A particle in a polyiamond of 32 triangles

·· ·· ·· ·· ·· ·· ▲A ·· ·· ·· ··
·· ▲B ▼C ▲D ▼E ▲F ▼G ▲H ▼I ▲J ▼K
▲L ▼M ▲N ▼O ▲P ▼Q ▲R ▼S ▲T ▼U ··
▼V ▲W ▼X ▲Y ▼Z ▲a ▼b ▲c ▼d ▲e ··
·· ·· ·· ▼f ·· ·· ·· ·· ·· ·· ··

These equilateral triangles of side 1 are joined along their common edges. Bound the lowest eigenvalue λ₁ of the continuum −∇² with hard walls. Which corners limit the accuracy?

Bounds are rounded outwards (lower ones down, upper ones up), and the tabulated levels μ are rounded down. Gaps come from the printed bounds.

The area is 8√3, so Faber–Krahn gives λ₁ ≥ 1.311. Along the three lattice directions, chord lengths ℓ are at most (5, 4, 4) in G; (5, 4, 3) in F, H, P, Q, S, T, Y, Z and d; (5, 3, 3) in B, C, D, E, M, N, O, R, X, a, b and c. Each chord costs at least π²/ℓ², |∇ψ|² is 2/3 of the three squared derivatives' sum, and no triangle, listed or not, has a smaller Σ1/ℓ² than the first, so λ₁ ≥ (2π²/3)(1/25 + 1/16 + 1/16) ≥ 1.085.

Crouzeix–Raviart functions are linear on each triangle and match only at edge midpoints. Their lowest level μ obeys μu = 16u − 4s, where s sums u over the other edges of an edge's two triangles. By Collatz–Wielandt, the largest s/u for any positive u on the 39 inner edges bounds μ from below:

edge | u | s | s/u ≤
AG | 34 | 64 + 57 = 121 | 3.559
BC | 18 | 27 + 36 = 63 | 3.500
BM | 27 | 18 + 25 + 52 = 95 | 3.519
CD | 36 | 18 + 44 + 68 = 130 | 3.612
DE | 44 | 36 + 68 + 54 = 158 | 3.591
DO | 68 | 36 + 44 + 75 + 91 = 246 | 3.618
EF | 54 | 44 + 64 + 86 = 194 | 3.593
FG | 64 | 34 + 54 + 86 + 57 = 231 | 3.610
FQ | 86 | 54 + 64 + 99 + 94 = 311 | 3.617
GH | 57 | 34 + 64 + 40 + 66 = 204 | 3.579
HI | 40 | 57 + 66 + 19 = 142 | 3.550
HS | 66 | 57 + 40 + 81 + 60 = 238 | 3.607
IJ | 19 | 40 + 10 + 17 = 67 | 3.527
JK | 10 | 19 + 17 = 36 | 3.600
JU | 17 | 19 + 10 + 32 = 61 | 3.589
LM | 25 | 27 + 11 + 52 = 90 | 3.600
LV | 11 | 25 + 13 = 38 | 3.455
MN | 52 | 27 + 25 + 75 + 60 = 187 | 3.597
NO | 75 | 68 + 52 + 60 + 91 = 271 | 3.614
NX | 60 | 52 + 75 + 35 + 53 = 215 | 3.584
OP | 91 | 68 + 75 + 99 + 85 = 327 | 3.594
PQ | 99 | 86 + 91 + 85 + 94 = 356 | 3.596
PZ | 85 | 91 + 99 + 62 + 54 = 306 | 3.600
QR | 94 | 86 + 99 + 81 + 73 = 339 | 3.607
RS | 81 | 66 + 94 + 73 + 60 = 293 | 3.618
Rb | 73 | 94 + 81 + 47 + 41 = 263 | 3.603
ST | 60 | 66 + 81 + 32 + 38 = 217 | 3.617
TU | 32 | 17 + 60 + 38 = 115 | 3.594
Td | 38 | 60 + 32 + 27 + 18 = 137 | 3.606
VW | 13 | 11 + 35 = 46 | 3.539
WX | 35 | 60 + 13 + 53 = 126 | 3.600
XY | 53 | 60 + 35 + 62 + 32 = 189 | 3.567
YZ | 62 | 85 + 53 + 32 + 54 = 224 | 3.613
Yf | 32 | 53 + 62 = 115 | 3.594
Za | 54 | 85 + 62 + 47 = 194 | 3.593
ab | 47 | 73 + 54 + 41 = 168 | 3.575
bc | 41 | 73 + 47 + 27 = 147 | 3.586
cd | 27 | 38 + 41 + 18 = 97 | 3.593
de | 18 | 38 + 27 = 65 | 3.612

So μ ≥ 16 − 4×123/34 = 26/17, from DO. Liu's bound 1/λ₁ ≤ 1/μ + (0.1893h)² allows for what such functions miss on triangles of side h. With h = 1 it gives λ₁ ≥ 1.449. From above, take a continuous piecewise linear ψ with these values on the lattice with h = 1/2, where dots lie on the wall:

                             ·
                           ·   ·
         ·   ·   ·   ·   ·   3   ·   ·   ·   ·   ·
       ·   4   6   8   9   9   8   5   3   1   ·
     ·   5   9  13  14  15  14  11   7   3   ·
   ·   4   9  13  16  17  16  14  10   5   ·
 ·   2   6  10  13  15  15  13  10   6   ·
   ·   3   5   8   9   9   8   7   5   2   ·
     ·   ·   ·   3   ·   ·   ·   ·   ·   ·   ·
               ·   ·
                 ·

With Σψ² = 4320 and Σψψ′ = 11510 over neighbouring pairs, λ₁ ≤ 32(12960 − 11510)/(12960 + 11510) ≤ 1.897. On finer meshes, the same two methods give:

h | edges | μ | lower | upper | gap/upper | time
1/2 | 174 | 1.7296 | 1.703 | 1.886 | 9.7% | 20 ms
1/4 | 732 | 1.770 | 1.763 | 1.819 | 3.1% | 30 ms
1/8 | 3000 | 1.783 | 1.781 | 1.799 | 1.0% | 80 ms
1/16 | 12144 | 1.7876 | 1.7871 | 1.7927 | 0.31% | 0.9 s (also bounding λ₂ to λ₅)

The finest mesh also proves λ₂ ≥ ρ = 3.05. For a normalized trial state u of energy Λ < ρ and a field σ with div σ = −Λu, let η² = ∫|σ − ∇u|². Lehmann–Goerisch gives 1/λ₁ ≤ 1/Λ + ρη²/(Λ²(ρ − Λ)).

degree | triangles | η² | lower | upper Λ | gap/upper | time
2 | 128 | 0.0083 | 1.776 | 1.7961 | 1.1% | 20 ms
4 | 128 | 0.0015 | 1.7872 | 1.7909 | 0.21% | 30 ms
2 | 220, graded | 0.0015 | 1.7876 | 1.7913 | 0.21% | 20 ms
4 | 312, graded | 7.9×10⁻⁶ | 1.789848 | 1.789868 | 0.0011% | 80 ms

At a corner of angle θ, ψ grows as r to the power 180°/θ. With degree 4 and no grading, the small triangles that touch singular corners hold these shares of η²:

corner shared by | angle | exponent | share
AEFG | 240° | 3/4 | 27.9%
YZaf | 240° | 3/4 | 26.9%
AGHI | 240° | 3/4 | 18.3%
WXYf | 240° | 3/4 | 16.4%
TUde | 240° | 3/4 | 10.2%
BC | 120° | 3/2 | 0.1%
the other two together | – | – | 0.1%

The rest of the mesh holds 0.1%.